How much charge puts FH⁹⁺'s 5gγ level at −2?

An electron in ℝ³ has H = −½Δ − λ(9/r_A + 1/r_B) in atomic units, with A and B fixed 2.5 apart. 5gγ is the lowest level with axial angular momentum 4. We enclose the coupling λ at which its energy is −2.

Bounds are rounded outwards (lower ones down, upper ones up), and the denominator ⟨P·WP⟩ is rounded down. Gaps come from the printed bounds.

Put ξ = (r_A+r_B)/2.5, η = (r_B−r_A)/2.5 and ψ = (x+iy)⁴e^(−2.5ξ)P(ξ,η), with AB along z. Times 2r_Ar_B, the equation becomes LP = λWP, with W = 25ξ + 20η ≥ 5 and
LP = −(ξ²−1)(P_ξξ − 5P_ξ) − 10ξ(P_ξ − 2.5P) − (1−η²)(P_ηη − 6.25P) + 10ηP_η.
L is symmetric for the weight [(ξ²−1)(1−η²)]⁴e^(−5ξ), under which ξ and η are independent, with ⟨ξ⟩ = 8359/3630, ⟨ξ²⟩ = 10174/1815, ⟨η²⟩ = 1/11, ⟨η⁴⟩ = 3/143, ⟨η⁶⟩ = 1/143, ⟨η⁸⟩ = 7/2431, ⟨η¹⁰⟩ = 63/46189 and ⟨η¹²⟩ = 3/4199.

λ is the lowest eigenvalue of this problem, and Temple's bound needs a floor ρ under the second. The values of 1/λ are the eigenvalues of the attraction relative to −½Δ + 2. For one charge Z they are (1/2)Z times 1/5 (once), 1/6, 1/7, …, from hydrogen's levels at m = 4. By Weyl's inequality, the sum's second is at most A's second plus B's first. So 1/λ₂ ≤ (9/2)(1/6) + (1/2)(1/5), and ρ = 20/17 will do. Adding the two top ones already gives λ ≥ 1.

L acts as
L(1) = 6.25 + 25ξ − 6.25η²,
L(η) = 16.25η + 25ξη − 6.25η³,
L(η²) = −2 + 28.25η² + 25ξη² − 6.25η⁴,
L(η³) = −6η + 42.25η³ + 25ξη³ − 6.25η⁵,
L(η⁴) = −12η² + 58.25η⁴ + 25ξη⁴ − 6.25η⁶,
so P = 5 + 11η + 13η² + 10η³ + 3η⁴ has LP = 5.25 + 125ξ + 118.75η + 275ξη + 300η² + 325ξη² + 353.75η³ + 250ξη³ + 93.5η⁴ + 75ξη⁴ − 62.5η⁵ − 18.75η⁶ and WP = 125ξ + 100η + 275ξη + 220η² + 325ξη² + 260η³ + 250ξη³ + 200η⁴ + 75ξη⁴ + 60η⁵.
Then ⟨P·LP⟩/⟨P·WP⟩ ≈ 3850.402/3743.040, the mean, is between 1.02868 and 1.02869, so λ ≤ 1.02869. The residual f = LP − 1.03WP is
5.25 − 3.75ξ + 15.75η − 8.25ξη + 73.4η² − 9.75ξη² + 85.95η³ − 7.5ξη³ − 112.5η⁴ − 2.25ξη⁴ − 124.3η⁵ − 18.75η⁶.
Averaged over η, f² is about 166.70 − 142.55ξ + 32.557ξ², and its exact coefficients give ⟨f²⟩ ≤ 21.0. The variance is at most ⟨f²/W⟩/⟨P·WP⟩, and W ≥ 5 puts that under 21.0/(5×3743.040) ≤ 0.00113. Temple's bound, mean − variance/(ρ − mean), is λ ≥ 1.02868 − 0.00113/(20/17 − 1.02869) ≥ 1.0210.

Goerisch's device recovers what W ≥ 5 wastes: for any polynomial w, ⟨f²/W⟩ ≤ 2⟨fw⟩ − ⟨Ww²⟩ + ⟨(f−Ww)²⟩/5. From 4.20 at w = 0, the best w of degrees (0,1) in ξ and η gives 3.47 (λ ≥ 1.02240), (1,2) gives 2.00 (λ ≥ 1.02506), (1,4) gives 0.543 (λ ≥ 1.02769), (2,6) gives 0.341 (λ ≥ 1.02806) and (4,8) gives 0.327 (λ ≥ 1.02808).

At w = 0, dropping any term but the 5 from 5 + 11η + 13η² + 10η³ + 3η⁴ leaves only λ ≤ 1.09 without 11η, only λ ≤ 1.06 without 13η², [0.83, 1.04] without 10η³ and [1.005, 1.029] without 3η⁴.

Lehmann's method maximizes Temple's bound over all P of given degrees in ξ and η, still with ρ = 20/17. The small w has the same degrees as P, and the large w, which the gap refers to, one more in ξ and two more in η. Each row raises whichever degree turns out to help more.
degrees | λ ≥ (small w) | λ ≥ (large w) | λ ≤ | gap/λ | time
(0,0) | none | 0.883 | 1.099 | 21% | 2 ms
(0,1) | 0.877 | 1.011 | 1.043 | 3.1% | 3 ms
(0,2) | 1.0019 | 1.0244 | 1.0307 | 0.61% | 4 ms
(0,3) | 1.0213 | 1.0274 | 1.0288 | 0.14% | 6 ms
(0,4) | 1.02504 | 1.02805 | 1.02861 | 0.054% | 9 ms
(1,4) | 1.028021 | 1.028343 | 1.028443 | 0.0097% | 30 ms
(1,5) | 1.028265 | 1.028400 | 1.028433 | 0.0032% | 40 ms
(2,5) | 1.0283954 | 1.0284220 | 1.0284288 | 0.00066% | 80 ms
(2,6) | 1.0284138 | 1.0284254 | 1.0284285 | 0.00030% | 0.1 s

By scaling, charges 9 and 1 at the distance 2.5λ have the energy (−2)/λ². By the virial theorem, distance times energy falls as they part, so FH⁹⁺ at 2.5 has 5gγ above (−2)/1.028425 ≥ −1.945.